Weighted clusters for a compass–Heisenberg-type model on a four-coordinated tetragonal net, K = (−1, −1), J = −0.2

Spins 1/2 with Pauli matrices σ = (X, Y, Z) sit on an infinite four-coordinated tetragonal net. Its 3D cell has eight sites (A1 to A8), and A4(0,1,−2) is A4 shifted by (0,1,−2) cells. Each cell's 16 bonds form two symmetry classes:
class 1, K₁ = −1: x-bonds A1–A4(0,1,−2), A1–A8(0,0,1), A2–A3, A2–A7(1,0,−2), A3–A6(1,0,2), A4–A5, A5–A8(0,−1,−1), A6–A7 (making chains)
class 2, K₂ = −1: y-bonds A1–A2(0,0,1), A3–A4(0,0,−1), A5–A6(0,0,1), A7–A8; z-bonds A1–A2, A3–A4, A5–A6, A7–A8(0,0,1) (making chains)
H = Σ K σᵞᵢσᵞⱼ + J Σ σᵢ·σⱼ counts each bond once, with J = −0.2. Here γ is the bond's own axis. Bound the ground-state energy per site, e.

Bounds are rounded outwards (lower ones down, upper ones up). Unless stated otherwise, gaps and percentages come from the printed numbers.

Let k₁, k₂ be the means of ⟨σᵞσᵞ⟩ over each class and c₁, c₂ those of ⟨σ·σ⟩ over each class. Then e = −k₁ − k₂ − 0.2 c₁ − 0.2 c₂. A symmetry that permutes the bonds' axes permutes X, Y and Z with them, by a rotation that includes time reversal if the permutation is odd. One bond is diagonal in Bell states, with levels 1.6, 0.8, −1.2, −1.2. Term by term, e ≥ −2 × 1.2 = −2.4000.

Any state bounds e from above. These repeat a unit along the given cell vectors, perhaps with commuting or disjoint gates on top, so that interval arithmetic can evaluate them on the infinite lattice.
optimized unit | repeated by | e ≤
eight unentangled spins | (1,0,0) (0,1,0) (0,0,1) | −1.4 + 10⁻⁶
eight spins with 16 commuting gates exp(−iθSᶻSᶻ), one a bond, in local axes | (1,0,0) (0,1,0) (0,0,1) | −1.4942
one 16-site and one 8-site cluster | (1,0,0) (0,1,0) (0,0,3) | −1.4637
one 16-site cluster joined by four 4-site gates | (1,0,0) (0,1,1) (0,0,2) | −1.4955

For Anderson's cluster bound, spread one cell's total couplings, −8 for k₁, −8 for k₂, −1.6 for c₁ and −1.6 for c₂, over the matching terms in a cluster, to make an operator W. Averaged over its symmetry copies, ⟨W⟩ = 8e in the ground state, so e ≥ λ/8 for its lowest eigenvalue λ. The weights can be tuned, and other terms added with weights that cancel over equivalent places, since neither changes that average. These are five of 36 clusters tried with tuned weights, each the best trade-off of bound and simplicity in its size range, except III, picked as a weaker contrast:
I, a class-1 bond with four of its six neighbours: A1, A4(0,1,−2), A2, A3(0,1,−1), A2(0,0,1), A3(0,1,−2)
II, a class-1 bond with its six neighbours: A1, A4(0,1,−2), A2, A3(0,1,−1), A2(0,0,1), A3(0,1,−2), A8(0,0,1), A5(0,1,−2)
III, an octagon: A1, A2, A3, A4, A5, A6, A7, A8(0,0,1)
IV, a class-1 bond with its six neighbours and two further sites: A1, A4(0,1,−2), A2, A3(0,1,−1), A2(0,0,1), A3(0,1,−2), A8(0,0,1), A5(0,1,−2), A7, A6(0,1,−1)
V, a class-1 bond with its six neighbours and four further sites: A1, A4(0,1,−2), A2, A3(0,1,−1), A2(0,0,1), A3(0,1,−2), A8(0,0,1), A5(0,1,−2), A1(0,0,−1), A4(0,1,−1), A7, A6(0,1,−1)

The table has certified lower bounds on e, with the number of free weights in brackets. The gap is from a row's best bound to the best trial state's energy, relative to that energy's magnitude, 1.4955.
cluster | sites | bonds by class | equal weights | tuned weights | added pair terms | added four-site terms | gap | seconds
I | 6 | 1+4 | −1.5434 | −1.5434 (2) | −1.5369 (6) | none free | 2.8% | 0.2
II | 8 | 3+4 | −1.5497 | −1.5256 (4) | −1.5086 (17) | not run | 0.88% | 0.5
III | 8 | 4+4 | −1.6704 | none free | −1.6519 (5) | −1.6519 (10) | 10% | 0.2
IV | 10 | 3+6 | −1.5478 | −1.5176 (6) | −1.5042 (35) | not run | 0.58% | 3
V | 12 | 3+8 | −1.6929 | −1.5151 (8) | −1.5010 (51) | not run | 0.37% | 46
On V, tuned weights close 90% of the gap from −1.6929 and added pair terms 7.1%. The 6 sites of I beat the 8 of III by 0.115.

Number the sites of IV from 1 to 10. Each row's terms share its weight evenly.
for | terms | equal weight | mean in a ground state of that W | tuned weight
k₁ | 1–2 | −8/3 | 0.868 | −5.8
k₁ | 1–7, 2–8 | −16/3 | 0.844 | −2.2
k₂ | 1–3, 2–4 | −8/3 | 0.259 | −3.7
k₂ | 1–5, 2–6 | −8/3 | 0.248 | −3.7
k₂ | 7–9, 8–10 | −8/3 | 0.467 | −0.6
c₁ | 1–2 | −8/15 | 0.909 | −1
c₁ | 1–7, 2–8 | −16/15 | 0.904 | −0.6
c₂ | 1–3, 2–4 | −8/15 | 0.928 | −0.8
c₂ | 1–5, 2–6 | −8/15 | 0.935 | −0.8
c₂ | 7–9, 8–10 | −8/15 | 0.990 | 0
Equal weights let k₂ be 0.248 on 1–5 but 0.467 on the equivalent 7–9. Tuning gives these two terms the weights −1.9 and −0.30, and both means become 0.252 in a mixture of the tuned W's lowest states. With these rounded weights, interval Cholesky factorization proves W ≥ −12.1429, so e ≥ −1.5179. The table's −1.5176 comes from a separate certificate, with the weights tuned to seven decimals.

That optimum still tells apart operators that the lattice makes equivalent. Added terms equalize the sets (a), (b) and (c) in turn, each the best of up to four tried, using seven of the 29 further free weights.
set | added terms | mean just before its turn | weight
(a) | X₁X₄, X₂X₃ | 0.891 | 1.24
(a) | X₁X₉, X₂X₁₀ | 0.836 | −2.43
(a) | X₅X₇, X₆X₈ | 0.919 | 1.19
(b) | Y₃Y₆, Z₄Z₅ | −0.130 | −0.02
(b) | Y₄Y₅, Z₃Z₆ | 0.225 | 0.13
(b) | Y₃Y₉, Z₄Z₁₀ | −0.073 | −0.06
(b) | Y₄Y₁₀, Z₃Z₉ | 0.112 | −0.05
(c) | Y₁Y₃, Z₂Z₄ | −0.217 | 0.89
(c) | Y₂Y₆, Z₁Z₅ | −0.196 | 0.62
(c) | Y₇Y₉, Z₈Z₁₀ | −0.257 | −1.51
The ten earlier weights are now −4.6, −3.4, −2.59, −2.94, −2.47, −1.42, −0.18, −1.92, −1.66, 1.98. With this rounding, W ≥ −12.0516, so e ≥ −1.5065, a gain of 0.0114. With unrounded weights, the three steps bring 35%, 25% and 40% of the gain. The table's −1.5042 comes from a separate certificate, with all 35 free weights tuned to seven decimals.

The best lower bound is the table's entry for V with added pair terms, whose certificate isn't printed. So −1.5010 ≤ e ≤ −1.4955, which is 0.0955 to 0.1010 below the unentangled state's −1.4. Diagonalizing 16 sites with periods (1,0,0) (0,1,0) (0,0,2) gives an uncertified −1.4985.
uncertified mean | optimum of cluster V | best trial state | difference × coefficient in e
k₁ | 0.9130 | 0.9276 | −0.0146
k₂ | 0.2117 | 0.1893 | 0.0224
c₁ | 0.9306 | 0.9297 | 0.0002
c₂ | 0.9506 | 0.9633 | −0.0025
The last column adds up to 0.0055, which is cluster V's gap.

Retuning cluster IV, without added terms, at other values of J gives these bounds, beside its uncertified means:
J | e ≥ | k₁ | k₂ | c₁ | c₂
−0.8 | −2.6765 | 0.95 | 0.16 | 0.98 | 0.98
−0.6 | −2.2860 | 0.94 | 0.18 | 0.97 | 0.97
−0.4 | −1.8988 | 0.92 | 0.21 | 0.96 | 0.97
0 | −1.1557 | 0.82 | 0.33 | 0.85 | 0.32
0.2 | −1.0625 | 0.91 | 0.22 | 0.87 | −0.52
0.6 | −1.1318 | −0.20 | 0.42 | −1.38 | −0.14
Used as a trial state at another J, the original ground state has energy e + (c₁ + c₂)(J + 0.2), which can't be below that row's bound. Since e ≤ −1.4955, J = 0 gives c₁ + c₂ ≥ (−1.1557 + 1.4955)/0.2 ≥ 1.699 and J = −0.8 gives c₁ + c₂ ≤ (−2.6765 + 1.4955)/(−0.6) ≤ 1.969.